One electron in He₆H¹²⁺, with neighbouring nuclei 0.5 bohr apart

Nuclei of charges 1, 2, 2, 2, 2, 2 and 2 are fixed with the last six 0.5 bohr from the first, along ±x, ±y and ±z. In atomic units and in the continuum, an electron has h = −∇²/2 − Σ Zₖ/rₖ. Bound its lowest level E.

Final and intermediate bounds are rounded outwards (lower ones down, upper ones up), with their coefficients and those of P rounded in the safe direction and distances between nuclei down. Gaps come from the printed bounds.

1. The united atom. With kinetic shares 1/13, 2/13, 2/13, 2/13, 2/13, 2/13, 2/13, h is an average of atoms of charge 13, so E ≥ −13²/2 = −84.5.

2. One function on each nucleus. With K = (κ² − ∇²)/2, each 1/rₖ is K/κ on e^(−κrₖ) and at most K/(2κ) on its K-orthogonal complement (Coulomb Sturmians). In K's inner product their normalized overlap is S = (1 + κd)e^(−κd) at distance d. So h's nth level is at least −κ²/2 if Σ Zₖ + λₙ ≤ 2κ, where λₙ is the nth largest eigenvalue of SₖₗZₗ.
At κ = 7.67, S is at most 0.1045 (d = 0.5), 0.0284 (d = 0.5√2) and 0.0041 (d = 1), and λ₁ is at most the largest row sum with the weights 0.94, 1, 1, 1, 1, 1, 1:
nucleus 1: 1 + (12·0.1045)/0.94 ≤ 2.335
nuclei 2, 3, 4, 5, 6 and 7: 2 + 0.94·0.1045 + 8·0.0284 + 2·0.0041 ≤ 2.334
As 13 + 2.335 ≤ 2·7.67, E ≥ −7.67²/2 ≥ −29.42.

3. Sharing between pairs of nuclei. Take a charge 1/6 from each end of 1–2, 1–3, 1–4, 1–5, 1–6, 1–7 and a charge 11/6 from each end of 2–3, 4–5, 6–7, and share the kinetic energy in proportion to charge. That makes h an average of diatomics h′ with charges 13/2 and 13/2. Let R be a diatomic's length, and r₁ and r₂ the distances to its ends. Put ξ = (r₁ + r₂)/R, η = (r₂ − r₁)/R, x = η² and ψ = (ξ + c)^σ·e^(−pξ)P(x), with σ = 13R/(2p) − 1. Then h′ψ/ψ + 2p²/R² = (GP/P − f)/(2r₁r₂), where y = 1/(ξ + c),
f = σ[2pc + σ + 1 − 2(p(c² − 1) + cσ)y + (σ − 1)(c² − 1)y²] and GP = (1 − x)(p²P − 2P′ − 4xP″) + 4xP′.
By Barta's inequality, P > 0 and GP ≥ P·max f prove that h′ is at least −2p²/R². P comes from the power series, and a polynomial is nonnegative on [0, 1] if its coefficients' running sums are.
R = 0.5, p = 2.17: σ = 6.5/4.34 − 1 ≈ 0.49770, and c = 0.9 gives f ≤ 2.690 − 0.035y + 0.048y² ≤ 2.69 for 0 < y ≤ 1/1.9. P = 1 + x + 0.27x² has GP − 2.69P = 0.0189 + 0.07x + 1.236203x² − 1.271403x³, with running sums 0.0189, 0.0889, 1.325103, 0.0537. So h′ ≥ −2·2.17²/0.5² ≥ −37.68.
R = 1, p = 3.75: σ = 13/7.5 − 1 ≈ 0.73333, and c = 0.9 gives f ≤ 6.222 + 0.077y + 0.038y² ≤ 6.274 for 0 < y ≤ 1/1.9. P = 1 + 3.89x + 3.29x² + 1.22x³ + 0.26x⁴ has GP − 6.274P = 0.0085 + 0.094765x + 0.12104x² − 0.083655x³ + 3.58876x⁴ − 3.65625x⁵, with running sums 0.0085, 0.103265, 0.224305, 0.14065, 3.72941, 0.07316. So h′ ≥ −2·3.75²/1² ≥ −28.13.
Hence E ≥ −(2/13)·37.68 − (11/13)·28.13 ≥ −29.60.

4. A trial state. Put (3 + 3s + s²)e^(−s) at nucleus 1, with s = 6r. Its kinetic energy is (3/22)·6², and its potential is 6·v(s), with v = 1/s − (1/s + 148/99 + 98s/99 + 4s²/11 + 2s³/27 + 2s⁴/297)e^(−2s).
Charge 1 at the centre: v = 50/99.
Charge 12 at distance 0.5: s = 3 and v ≥ 0.30701.
So E ≤ (3/22)·6² − 6·(50/99 + 12·0.30701) ≤ −20.22.

Result: −29.42 ≤ E ≤ −20.22. Relative to the trial state's total binding, 20.22, the gaps are 318% (united atom), 45.5% (Sturmians) and 46.4% (pairs of nuclei). The nuclei repel by 12/0.5 + 48/(0.5√2) + 12 ≥ 103.88, so the total is at least 74.46, above the −2 of separated nuclei.

Second case. Nuclei of charges 1, 2, 2, 2, 2, 2 and 2 are fixed with the last six 1.2 bohr from the first, along ±x, ±y and ±z.

1. The united atom. As in the last case.

2. One function on each nucleus.
At κ = 7.53, S is at most 0.0012 (d = 1.2), 0.0001 (d = 1.2√2) and 0.0001 (d = 2.4), and λ₁ is at most the largest row sum with the weights 0.014, 1, 1, 1, 1, 1, 1:
nucleus 1: 1 + (12·0.0012)/0.014 ≤ 2.029
nuclei 2, 3, 4, 5, 6 and 7: 2 + 0.014·0.0012 + 8·0.0001 + 2·0.0001 ≤ 2.002
As 13 + 2.029 ≤ 2·7.53, E ≥ −7.53²/2 ≥ −28.36.

3. A ball around each nucleus. For any vector field F, −∇² ≥ div F − F². Take F outward, of size Z(1 − x²) with x = r/a, in disjoint balls of radius a, and zero outside. In a ball that leaves the potential −W, with W ≤ Z²(1 − x²)²/2 + 2Zx/a + Σ Zₖ/(dₖ − ax), summed over the other nuclei at distances dₖ. That sum is convex, so it lies below its chord. The resulting quartic is convex for x ≥ 0.6, and below that x² − x⁴/2 ≥ 0.82x². Outside the balls the attraction is harmonic, so it peaks on a surface, where it's below W. Hence E ≥ −max W.
Nucleus 1, a = 0.36: the chord runs from 12/1.2 = 10 to 12/0.84 ≤ 14.29, so
W ≤ 10.5 + 9.846x − x² + x⁴/2 ≤ max(10.5 + 0.6·9.846 − 0.36·0.82, 19.846) ≤ 19.85.
Nuclei 2, 3, 4, 5, 6 and 7, a = 0.84: the chord runs from 1/1.2 + 8/1.697 + 2/2.4 ≤ 6.381 to 1/0.36 + 8/0.857 + 2/1.56 ≤ 13.40, so
W ≤ 8.381 + 11.79x − 4x² + 2x⁴ ≤ max(8.381 + 0.6·11.79 − 0.36·3.28, 18.171) ≤ 18.18.
So E ≥ −19.85.

4. A trial state. Put (3 + 3s + s²)e^(−s) at nucleus 1, with s = 3.3r. Its kinetic energy is (3/22)·3.3², and its potential is 3.3·v(s), with v = 1/s − (1/s + 148/99 + 98s/99 + 4s²/11 + 2s³/27 + 2s⁴/297)e^(−2s).
Charge 1 at the centre: v = 50/99.
Charge 12 at distance 1.2: s = 3.96 and v ≥ 0.24612.
So E ≤ (3/22)·3.3² − 3.3·(50/99 + 12·0.24612) ≤ −9.92.

Result: −19.85 ≤ E ≤ −9.92. Relative to the trial state's total binding, 9.92, the gaps are 752% (united atom), 186% (Sturmians) and 100% (balls). The nuclei repel by 12/1.2 + 48/(1.2√2) + 12/2.4 ≥ 43.28, so the total is at least 23.43, above the −2 of separated nuclei.

Third case. Nuclei of charges 1, 2, 2, 2, 2, 2 and 2 are fixed with the last six 1.65 bohr from the first, along ±x, ±y and ±z.

1. The united atom. As in the last case.

2. One function on each nucleus.
At κ = 7.51, S is at most 0.0001 (d = 1.65), 0.0001 (d = 1.65√2) and 0.0001 (d = 3.3), and λ₁ is at most the largest row sum with the weights 0.01, 1, 1, 1, 1, 1, 1:
nucleus 1: 1 + (12·0.0001)/0.01 = 1.12
nuclei 2, 3, 4, 5, 6 and 7: 2 + 0.01·0.0001 + 8·0.0001 + 2·0.0001 ≤ 2.002
As 13 + 2.002 ≤ 2·7.51, E ≥ −7.51²/2 ≥ −28.201.

3. A ball around each nucleus.
Nucleus 1, a = 0.495: the chord runs from 12/1.65 ≤ 7.273 to 12/1.155 ≤ 10.39, so
W ≤ 7.773 + 7.158x − x² + x⁴/2 ≤ max(7.773 + 0.6·7.158 − 0.36·0.82, 14.431) = 14.431.
Nuclei 2, 3, 4, 5, 6 and 7, a = 1.155: the chord runs from 1/1.65 + 8/2.333 + 2/3.3 ≤ 4.642 to 1/0.495 + 8/1.178 + 2/2.145 ≤ 9.744, so
W ≤ 6.642 + 8.566x − 4x² + 2x⁴ ≤ max(6.642 + 0.6·8.566 − 0.36·3.28, 13.208) = 13.208.
So E ≥ −14.431.

4. A trial state. Put (1 + s)e^(−s) at nucleus 1, with s = 2.2r. Its kinetic energy is (3/14)·2.2², and its potential is 2.2·v(s), with v = 1/s − (1/s + 19/14 + 5s/7 + s²/7)e^(−2s).
Charge 1 at the centre: v = 9/14.
Charge 12 at distance 1.65: s = 3.63 and v ≥ 0.27118.
So E ≤ (3/14)·2.2² − 2.2·(9/14 + 12·0.27118) ≤ −7.536.

Result: −14.431 ≤ E ≤ −7.536. Relative to the trial state's total binding, 7.536, the gaps are 1021% (united atom), 274% (Sturmians) and 91.5% (balls). The nuclei repel by 12/1.65 + 48/(1.65√2) + 12/3.3 ≥ 31.479, so the total is at least 17.048, above the −2 of separated nuclei.